Handy–Bessis bounds for the potential 8/r⁶ − 3/r + r (three dimensions, ℓ = 1)

A particle in three dimensions has H = ½p² + V(r), with V = 8/r⁶ − 3/r + r and ħ = m = 1. Its angular momentum is ℓ = 1. Bound the lowest level of this sector, E₀.

Bounds, including derived ones, are rounded outwards (lower ones down, upper ones up). Widths and widening factors come from the printed numbers.

The reduced radial function u obeys −0.5u″ + Uu = Eu, with U = 8r⁻⁶ + r⁻² − 3r⁻¹ + r, and vanishes at the origin faster than any power. The lowest state has no node, so μₜ = ∫rᵗu dr are the moments of a positive measure. For a test function h, (H − E)h = R with
  R = −0.5h″ + (r − 3r⁻¹ + r⁻² + 8r⁻⁶ − E)h.
At E = E₀, ∫Ru dr = 0. Taking h = rᵗ for any integer t gives
  μₜ₊₁ − Eμₜ − 3μₜ₋₁ − 0.5(t + 1)(t − 2)μₜ₋₂ + 8μₜ₋₆ = 0
With μ₀ = 1, in terms of E, μ₁, μ₋₁, μ₂, μ₋₂, μ₋₃ and μ₋₄,
  μ₋₆ = 0.125E − 0.125μ₁ + 0.375μ₋₁ − 0.125μ₋₂
  μ₋₇ = −0.125 + 0.125Eμ₋₁ + 0.375μ₋₂
  μ₋₅ = 0.375 + 0.125Eμ₁ − 0.125μ₋₁ − 0.125μ₂
  μ₋₈ = −0.125μ₋₁ + 0.125Eμ₋₂ + 0.375μ₋₃ + 0.25μ₋₄

Their Hankel matrix must be positive, also when weighted by r. Where that fails, some h has R > 0, which the integral above forbids at E₀. At E = 1.3,
  h = r⁴ + 100r³ − 900r² + 2600r − 2500 + 800r⁻¹
  h″ = 12r² + 600r − 1800 + 1600r⁻³
  R = r⁵ + 98.7r⁴ − 1033r³ + 3465r² − 3380r − 3750 + 9060r⁻¹ − 4892r⁻² + 800r⁻³ − 7200r⁻⁴ + 20800r⁻⁵ − 20000r⁻⁶ + 6400r⁻⁷
R is positive for r > 0, with minimum 11 at r ≈ 1.70. As h > 0 too, the local energy E + R/h exceeds E, and E₀ > 1.3 (Barta).
At E = 1.5,
  h = r⁵ − 30r⁴ + 350r³ − 1800r² + 4190r − 3893 + 1247r⁻¹ + 20r⁻²
  h″ = 20r³ − 360r² + 2100r − 3600 + 2494r⁻³ + 120r⁻⁴
  R = r⁶ − 31.5r⁵ + 392r⁴ − 2244r³ + 5990r² − 5478r − 5483.5 + 14026.5r⁻¹ − 7904r⁻² + 2740r⁻³ − 14440r⁻⁴ + 33520r⁻⁵ − 31144r⁻⁶ + 9976r⁻⁷ + 160r⁻⁸
R is positive for r > 0, with minimum 0.20 at r ≈ 1.77. Also h > 0, so E₀ > 1.5.
At E = 2,
  h = r⁵ + 2000r⁴ − 29000r³ + 159500r² − 408000r + 490600 − 276600r⁻¹ + 60000r⁻²
  h″ = 20r³ + 24000r² − 174000r + 319000 − 553200r⁻³ + 360000r⁻⁴
  R = r⁶ + 1998r⁵ − 33003r⁴ + 211491r³ − 650000r² + 886100r − 33800 − 1266592r⁻¹ + 1216400r⁻² − 412000r⁻³ + 1156000r⁻⁴ − 3264000r⁻⁵ + 3924800r⁻⁶ − 2212800r⁻⁷ + 480000r⁻⁸
R is positive for r > 0, with minimum 110 at r ≈ 2.65. Here h changes sign at r ≈ 0.837 and 3.56. Kept only where h < 0, so that hR < 0, the test function is a trial state of energy below E, so E₀ < 2.
The table has the best bounds found as more moments are used, each with an exactly checked h. Diagonalization guides the search for E. The interval's width is relative to the first excitation energy in this sector, E₁ − E₀ ≈ 1.56.

moments | matrix size | E₀ | width | seconds
r⁻⁵ to r³ | 5 | ≥ 0.59 | — | 0.03
r⁻⁶ to r⁴ | 6 | ≥ 0.91 | — | 0.04
r⁻⁷ to r⁵ | 7 | ≥ 1.44 | — | 0.05
r⁻⁸ to r⁶ | 8 | [1.55, 1.96] | 0.26 | 0.05
r⁻⁹ to r⁷ | 9 | [1.736, 1.91] | 0.11 | 0.06
r⁻¹¹ to r⁹ | 11 | [1.7696, 1.786] | 0.011 | 0.1
r⁻¹³ to r¹¹ | 13 | [1.77298, 1.7742] | 7.8×10⁻⁴ | 0.2
r⁻¹⁵ to r¹³ | 15 | [1.773202, 1.773267] | 4.2×10⁻⁵ | 0.2
r⁻¹⁷ to r¹⁵ | 17 | [1.773228, 1.7732392] | 7.2×10⁻⁶ | 0.3
r⁻²¹ to r¹⁹ | 21 | [1.77323640, 1.77323645] | 3.2×10⁻⁸ | 0.7

With moments from r⁻¹¹ to r⁹: leaving out the matrix weighted by r widens the interval to [1.67, 1.794], by a factor of 7.6.

Let E* be the lowest level for ℓ = 2. With test functions h,
  R = −0.5h″ + (r − 3r⁻¹ + 3r⁻² + 8r⁻⁶ − E)h
  μₜ₊₁ − Eμₜ − 3μₜ₋₁ − 0.5(t + 2)(t − 3)μₜ₋₂ + 8μₜ₋₆ = 0
  μ₋₆ = 0.125E − 0.125μ₁ + 0.375μ₋₁ − 0.375μ₋₂
  μ₋₇ = −0.125 + 0.125Eμ₋₁ + 0.375μ₋₂ − 0.25μ₋₃
  μ₋₅ = 0.375 + 0.125Eμ₁ − 0.375μ₋₁ − 0.125μ₂
At E = 1.9,
  h = r⁴ + 100r³ − 1000r² + 3100r − 3070 + 1000r⁻¹
  h″ = 12r² + 600r − 2000 + 2000r⁻³
  R = r⁵ + 98.1r⁴ − 1193r³ + 4697r² − 5960r − 4467 + 16610r⁻¹ − 12202r⁻² + 2800r⁻³ − 8000r⁻⁴ + 24800r⁻⁵ − 24560r⁻⁶ + 8000r⁻⁷
R is positive for r > 0, with minimum 11 at r ≈ 1.89. Also h > 0, so E* > 1.9.
At E = 2.5,
  h = r⁵ + 200r⁴ − 3300r³ + 20000r² − 55700r + 72100 − 43400r⁻¹ + 10000r⁻²
  h″ = 20r³ + 2400r² − 19800r + 40000 − 86800r⁻³ + 60000r⁻⁴
  R = r⁶ + 197.5r⁵ − 3803r⁴ + 27643r³ − 96400r² + 151350r − 16550 − 264892r⁻¹ + 323100r⁻² − 143200r⁻³ + 160000r⁻⁴ − 445600r⁻⁵ + 576800r⁻⁶ − 347200r⁻⁷ + 80000r⁻⁸
R is positive for r > 0, with minimum 25 at r ≈ 2.99. Here h changes sign at r ≈ 0.919 and 3.88, so E* < 2.5.
Moments from r⁻²¹ to r¹⁹ put E* in [2.27099638, 2.27099653], and E* − E₀ in [0.49775993, 0.49776013].